Sum-rule bounds on the polarizability of the nitronium ion

The nitronium ion, NO₂⁺, is linear, in the order O–N–O along z. It has O–N = 1.12 Å. Ĥ is the Coulomb Hamiltonian of 10 electrons (12 more are frozen) in 10 orbitals: 1πu⁴ 3σu² 1πg⁴ of Hartree–Fock (RHF) in aug-cc-pVDZ, and the 5 virtual combinations spanning their coupled response to an electric field along z. Its rounded integrals define a finite-basis problem, not the continuum one. Energies are in Eh, with totals counted from E(RHF) = −203.714 Eh. The Fock levels are 1πu −1.194 (51% on N), 3σu −1.179 (90% on O), 1πg −0.922 (100% on O), v₁ −0.187, v₂ 0.235 and v₃ 0.584. Percentages are uncertified weights of orbitals on sets of like atoms and, below, of vectors in excitations i → a of the RHF determinant (only the largest are listed).

ψ is the lowest of 2584 ¹Ag states (in D₂h). An excited state n, at ω above it, has strength s = |⟨n|Z|ψ⟩|², where Z sums the electrons' coordinates. Bound α_zz = 2Σs/ω in atomic units, from the sums m_k = Σsωᵏ, which are expectation values in ψ, and a sharp floor under ω. Bounds are rounded outwards. Widths are taken from the printed bounds; other table entries, intermediate steps and diagnostics use unrounded values.

Z takes ψ into 2484 excited ¹B₁u states, as 73% 1πg → v₁ and 16% 3σu → v₂. The lowest (93% 1πg → v₁) has ω ≥ Δ = 0.344. Both ψ and Δ come from an untimed diagonalization, and are then verified. The sums are m₀ = 7.11249, m₁ = 5.16573, m₂ = 4.61006 and m₃ = 5.70845. Putting every ω at Δ gives Unsöld's α_zz ≤ 2m₀/Δ = 14.225/0.344 ≈ 41.4. The mean is a₁ = m₁/m₀ = 0.72629, so by convexity α_zz ≥ 14.225/0.72629 ≈ 19.5. With the variance b₁² = m₂/m₀ − a₁² ≈ 0.12067, the worst case is a 2×2 matrix with elements a₁, b₁ and a* that has one level at Δ. That needs a* = 0.344 + 0.12067/(0.72629 − 0.344) ≈ 0.660, so α_zz ≤ 14.225/(0.72629 − 0.12067/0.6596) ≈ 26.2. From m₃ the true element is a₂ ≈ 2.024, and 14.225/(0.72629 − 0.12067/2.024) ≈ 21.3 is a lower bound again. In general the sums through m_2k fix k Lanczos steps, and α_zz = 2m₀/(a₁ − b₁²/(a₂ − b₂²/…)). As the derivatives of 1/ω alternate in sign, this is too low when cut off after a_k (Gauss), and too high when closed by the a* that puts a pole at Δ (Radau):
k | a_k | b_k | a* | α_zz ≥ | ≤ | width/middle
1 | 0.7263 | 0.3474 | 0.6596 | 19.5 | 26.2 | 29%
2 | 2.024 | 0.8931 | 0.9287 | 21.3 | 22.9 | 7.2%
3 | 2.388 | 1.021 | 1.058 | 21.72 | 22.12 | 1.8%
4 | 3.483 | 1.268 | 1.007 | 21.790 | 21.873 | 0.38%
5 | 4.098 | 1.451 | 1.025 | 21.801 | 21.816 | 0.069%
6 | 4.484 | 1.607 | 1.091 | 21.8030 | 21.8056 | 0.012%

The 6 steps take 49 ms. At k = 2, Gauss puts the rounded strengths 6.691 at 0.639 and 0.421 at 2.111, and Radau 1.412 at 0.344, 5.511 at 0.761 and 0.189 at 2.574. The uncertified spectrum's main lines are 5.66 at 0.585 (90% 1πg → v₁) and 1.19 at 1.103 (95% 3σu → v₂). Radau's pole at Δ gives 36% of its bound, but that level is dark. The upper side has 69% of the unrounded slack. The oscillator strengths sum to 2m₁ = 10.3, against 10 active electrons.

For comparison, coupled Hartree–Fock with all electrons and all of aug-cc-pVDZ gives α_zz = 22.8 (uncertified). At a frequency ν < 0.344, 2/ω becomes 1/(ω − ν) + 1/(ω + ν). At k = 6, the ν² coefficient of α_zz lies in [58.56, 58.73], and α_zz(ν) in:
ν | k = 1 | k = 2 | k = 6
0.1 | [19.9, 28.0] | [21.8, 23.9] | [22.4059, 22.4104]
0.21 | [21.3, 37.7] | [23.8, 29.0] | [24.758, 24.779]
0.31 | [23.9, 107.8] | [27.7, 61.3] | [29.57, 29.82]

Changing O–N from 1.12 Å, with new orbitals:
O–N | Δ | m₀ | a₁ | b₁ | α_zz at k = 1 | at k = 6
1.30 Å | 0.235 | 8.822 | 0.6929 | 0.369 | [25.4, 40.4] | [30.287, 30.310]
1.50 Å | 0.167 | 10.40 | 0.6103 | 0.362 | [34.0, 63.6] | [42.67, 43.10]

So α_zz rises at each step from 1.12 Å to 1.50 Å.